Mean-field theory and entanglement in the XY model on two triangles that share a side

Each site has a spin ½ with Pauli matrices X, Y, Z, and a string is a product of these. Is the lowest energy of a product of single-site states also a lower bound on the lowest eigenvalue E₀?
  (a) H = −4X₁X₂ − 3X₁X₃ − 4X₂X₃ − 4X₂X₄ − 3X₃X₄ − Y₁Y₂ − Y₁Y₃ − 3Y₂Y₃ − Y₂Y₄ − Y₃Y₄
  (b) H = −2X₁X₂ − 2X₁X₃ − 2X₂X₃ − 2X₂X₄ − 2X₃X₄ − Y₁Y₂ − Y₁Y₃ − Y₂Y₃ − Y₂Y₄ − Y₃Y₄

Bounds are rounded outwards (lower ones down, upper ones up). Percentages come from the rounded numbers as printed.

(a) Such a product, with Bloch vectors (xᵢ, yᵢ, zᵢ), has the energy E = −4x₁x₂ − 3x₁x₃ − 4x₂x₃ − 4x₂x₄ − 3x₃x₄ − y₁y₂ − y₁y₃ − 3y₂y₃ − y₂y₄ − y₃y₄. Each vector has length at most 1, so with one Lagrange multiplier for each site,
  L = 7(x₁² + y₁²) + 12(x₂² + y₂²) + 10(x₃² + y₃²) + 7(x₄² + y₄²) ≤ 36,
and completing the squares gives
  2E + L = (1/7)(7x₁ − 4x₂ − 3x₃)² + (1/7)(−4x₂ − 3x₃ + 7x₄)² + (52/7)(x₂ − x₃)² + (1/7)(7y₁ − y₂ − y₃)² + (1/7)(−y₂ − y₃ + 7y₄)² + (1/476)(−23y₂ + 68y₃)² + (721/68)y₂².
So every product of single-site states, and every mixture of them, has E ≥ −18.

Now allow entanglement, and take these blocks side by side (unnormalized, with Z = 1 on ↑):
  |↑⟩ + |↓⟩ on site 1, with ⟨X₁⟩ = 1, ⟨Y₁⟩ = 0
  5|↑↑↑⟩ + 6|↑↑↓⟩ + 7|↑↓↑⟩ + 7|↑↓↓⟩ + 7|↓↑↑⟩ + 7|↓↑↓⟩ + 6|↓↓↑⟩ + 5|↓↓↓⟩ on sites 2, 3 and 4, with ⟨X₂⟩ = ⟨X₃⟩ = ⟨X₂X₄⟩ = ⟨X₃X₄⟩ = 154/159, ⟨Y₂⟩ = ⟨Y₃⟩ = 0, ⟨X₂X₃⟩ = 158/159, ⟨Y₂Y₃⟩ = 38/159, ⟨Y₂Y₄⟩ = ⟨Y₃Y₄⟩ = 14/159
A term's mean is the product of its parts' means in the blocks. This gives ⟨H⟩ = −4·(154/159) − 3·(154/159) − 4·(158/159) − 4·(154/159) − 3·(154/159) − 3·(38/159) − 14/159 − 14/159 = −2930/159 ≤ −18.4276. That is 2.4% deeper than the bound on products. So mean-field theory gives no lower bound, and every ground state is entangled.

On any set of mutually anticommuting strings P, Σ⟨P⟩² ≤ 1, because the operator Σ⟨P⟩P has the mean Σ⟨P⟩² and squares to that same number. These inequalities can be added with weights. The weighted sets
  1 × {X₁X₃, Y₁Y₂}
  1 × {X₂X₃, Y₁Y₂}
  2 × {X₂X₃, Y₁Y₃}
  3 × {X₁X₂, Y₂Y₃}
  1 × {X₁X₃, Y₂Y₃}
  1 × {X₂X₄, Y₂Y₃}
  2 × {X₃X₄, Y₂Y₄}
  2 × {X₂X₄, Y₃Y₄}
add up to 3⟨X₁X₂⟩² + 2⟨X₁X₃⟩² + 3⟨X₂X₃⟩² + 3⟨X₂X₄⟩² + 2⟨X₃X₄⟩² + 2⟨Y₁Y₂⟩² + 2⟨Y₁Y₃⟩² + 5⟨Y₂Y₃⟩² + 2⟨Y₂Y₄⟩² + 2⟨Y₃Y₄⟩² ≤ 13. By Cauchy–Schwarz, with each squared coupling divided by its coefficient in that sum,
  ⟨H⟩² ≤ 13·(16/3 + 9/2 + 16/3 + 16/3 + 9/2 + 1/2 + 1/2 + 9/5 + 1/2 + 1/2) = 1872/5,
so all states have ⟨H⟩ ≥ −12√65/5 ≥ −19.3495.

Hence −19.3495 ≤ E₀ ≤ −18.4276, a gap of 5.0% of the trial energy's depth below the spectrum's mean (at 0). Numerically (uncertified) E₀ ≈ −18.8116, so the lower bound has 58% of the slack.

(b) Here E = −2x₁x₂ − 2x₁x₃ − 2x₂x₃ − 2x₂x₄ − 2x₃x₄ − y₁y₂ − y₁y₃ − y₂y₃ − y₂y₄ − y₃y₄. With
  L = 4(x₁² + y₁²) + 6(x₂² + y₂²) + 6(x₃² + y₃²) + 4(x₄² + y₄²) ≤ 20,
we have
  2E + L = (2x₁ − x₂ − x₃)² + (−x₂ − x₃ + 2x₄)² + 4(x₂ − x₃)² + (1/4)(4y₁ − y₂ − y₃)² + (1/4)(−y₂ − y₃ + 4y₄)² + (1/22)(11y₂ − 3y₃)² + (56/11)y₃².
So every product of single-site states has E ≥ −10.

Now allow entanglement, and take these blocks side by side:
  2|↑↑↑⟩ − 3|↑↑↓⟩ − 3|↑↓↑⟩ + 3|↑↓↓⟩ − 3|↓↑↑⟩ + 3|↓↑↓⟩ + 3|↓↓↑⟩ − 2|↓↓↓⟩ on sites 1, 2 and 3, with ⟨X₂⟩ = ⟨X₃⟩ = −30/31, ⟨Y₂⟩ = ⟨Y₃⟩ = 0, ⟨X₁X₂⟩ = ⟨X₁X₃⟩ = ⟨X₂X₃⟩ = 30/31, ⟨Y₁Y₂⟩ = ⟨Y₁Y₃⟩ = ⟨Y₂Y₃⟩ = 6/31
  |↑⟩ − |↓⟩ on site 4, with ⟨X₄⟩ = −1, ⟨Y₄⟩ = 0
This gives ⟨H⟩ = −2·(30/31) − 2·(30/31) − 2·(30/31) − 2·(−30/31)·(−1) − 2·(−30/31)·(−1) − 6/31 − 6/31 − 6/31 = −318/31 ≤ −10.2580. That is 2.6% deeper than the bound on products, so the ground state is entangled.

The weighted sets
  1 × {X₁X₃, Y₁Y₂}
  1 × {X₂X₃, Y₁Y₃}
  1 × {X₁X₂, Y₂Y₃}
  1 × {X₃X₄, Y₂Y₄}
  1 × {X₂X₄, Y₃Y₄}
add up to ⟨X₁X₂⟩² + ⟨X₁X₃⟩² + ⟨X₂X₃⟩² + ⟨X₂X₄⟩² + ⟨X₃X₄⟩² + ⟨Y₁Y₂⟩² + ⟨Y₁Y₃⟩² + ⟨Y₂Y₃⟩² + ⟨Y₂Y₄⟩² + ⟨Y₃Y₄⟩² ≤ 5. By Cauchy–Schwarz,
  ⟨H⟩² ≤ 5·(4 + 4 + 4 + 4 + 4 + 1 + 1 + 1 + 1 + 1) = 125,
so all states have ⟨H⟩ ≥ −5√5 ≥ −11.1804.

Hence −11.1804 ≤ E₀ ≤ −10.2580, a gap of 9.0% of the trial energy's depth below the spectrum's mean (at 0). Numerically E₀ ≈ −10.8487, so the upper bound has 64% of the slack.